An electron in an orthorhombic nanocrystal with 14 facets

In nm, the crystal is cut out by x ≤ 2, x + z ≤ 3 and x + y + z ≤ 4, with their images under all sign changes. Bound the lowest eigenvalue λ of the continuum −∇² with hard walls, and the confinement energy 38.1λ/m meV for an effective mass of m = 0.04 electron masses.

Bounds are rounded outwards (lower ones down, upper ones up). Gaps, percentages and energies in meV come from the printed bounds.

facet | copies | corners | area | distance from (0, 0, 0) | copies×area/distance
x = 2 | 2 | (2, −1, −1), (2, 1, −1), (2, 2, 0), (2, 1, 1), (2, −1, 1), (2, −2, 0) | 6 | 2 | 6
x + z = 3 | 4 | (2, −1, 1), (2, 1, 1), (0, 1, 3), (0, −1, 3) | 4√2 | 3√2/2 | 32/3
x + y + z = 4 | 8 | (2, 2, 0), (0, 4, 0), (0, 1, 3), (2, 1, 1) | 4√3 | 4√3/3 | 24

The volume is 8 + 16 + 128/3 = 200/3, and a ball of that volume has a lower level (Faber–Krahn), so λ ≥ 1.559. A trial state that is constant on scaled copies of the surface gives λ ≤ π²Σ(area/distance)/(3×volume) ≈ π²×40.667/(3×66.667), at most 2.007.

The section at height z or −z has the area S = 24 − 8z for 0 ≤ z ≤ 1 and 30 − 16z + 2z² for 1 ≤ z ≤ 3. By Faber–Krahn in the plane it costs at least V = (2.4048255…)²π/S, so the lowest level of −f″ + Vf is a lower bound. With each slab's least V, integrate −f″ + Vf = 1.39f downwards from f(3) = 0:

down to z | largest S | V ≥ | −f′/f
2.8 | 0.8800 | 20.6 | 6.22
2.6 | 1.920 | 9.46 | 3.61
2.4 | 3.120 | 5.82 | 2.64
2.2 | 4.480 | 4.05 | 2.09
2 | 6.000 | 3.02 | 1.71
1.8 | 7.680 | 2.36 | 1.42
1.6 | 9.520 | 1.90 | 1.19
1.4 | 11.52 | 1.57 | 0.989
1.2 | 13.68 | 1.32 | 0.814
1 | 16.00 | 1.13 | 0.655
0.8 | 17.60 | 1.03 | 0.515
0.6 | 19.20 | 0.946 | 0.385
0.4 | 20.80 | 0.873 | 0.261
0.2 | 22.40 | 0.811 | 0.137
0 | 24.00 | 0.757 | 0.0092

With no node and f still growing at the middle, λ ≥ 1.39. Among states even under x → −x, y → −y and z → −z, Liu's Crouzeix–Raviart bound (10121 faces) puts the first two levels above 1.62 and 4.1. Given the second, Lehmann–Goerisch turns each Ritz upper bound into a lower one, here with polynomials on 58 tetrahedra:

degree | functions | lower | upper | gap/upper | time
2 | 80 | 1.686 | 1.735 | 2.8% | 10 ms
3 | 265 | 1.7056 | 1.7074 | 0.11% | 30 ms
4 | 624 | 1.70623 | 1.70660 | 0.022% | 70 ms
6 | 2096 | 1.706387 | 1.706440 | 0.0031% | 0.3 s

With 1.706387 ≤ λ ≤ 1.706440, the energy is 1625.33 to 1625.39 meV, of which Faber–Krahn proves 91% and the slices 81%. The lowest level that is odd under x → −x lies in [3.9336, 3.9356], by the same method, so it is 2121.3 to 2123.4 meV higher. The lowest level that is odd under y → −y lies in [3.02565, 3.02622], by the same method, so it is 1256.5 to 1257.2 meV higher. The lowest level that is odd under z → −z lies in [3.4546, 3.4558], by the same method, so it is 1665.1 to 1666.4 meV higher.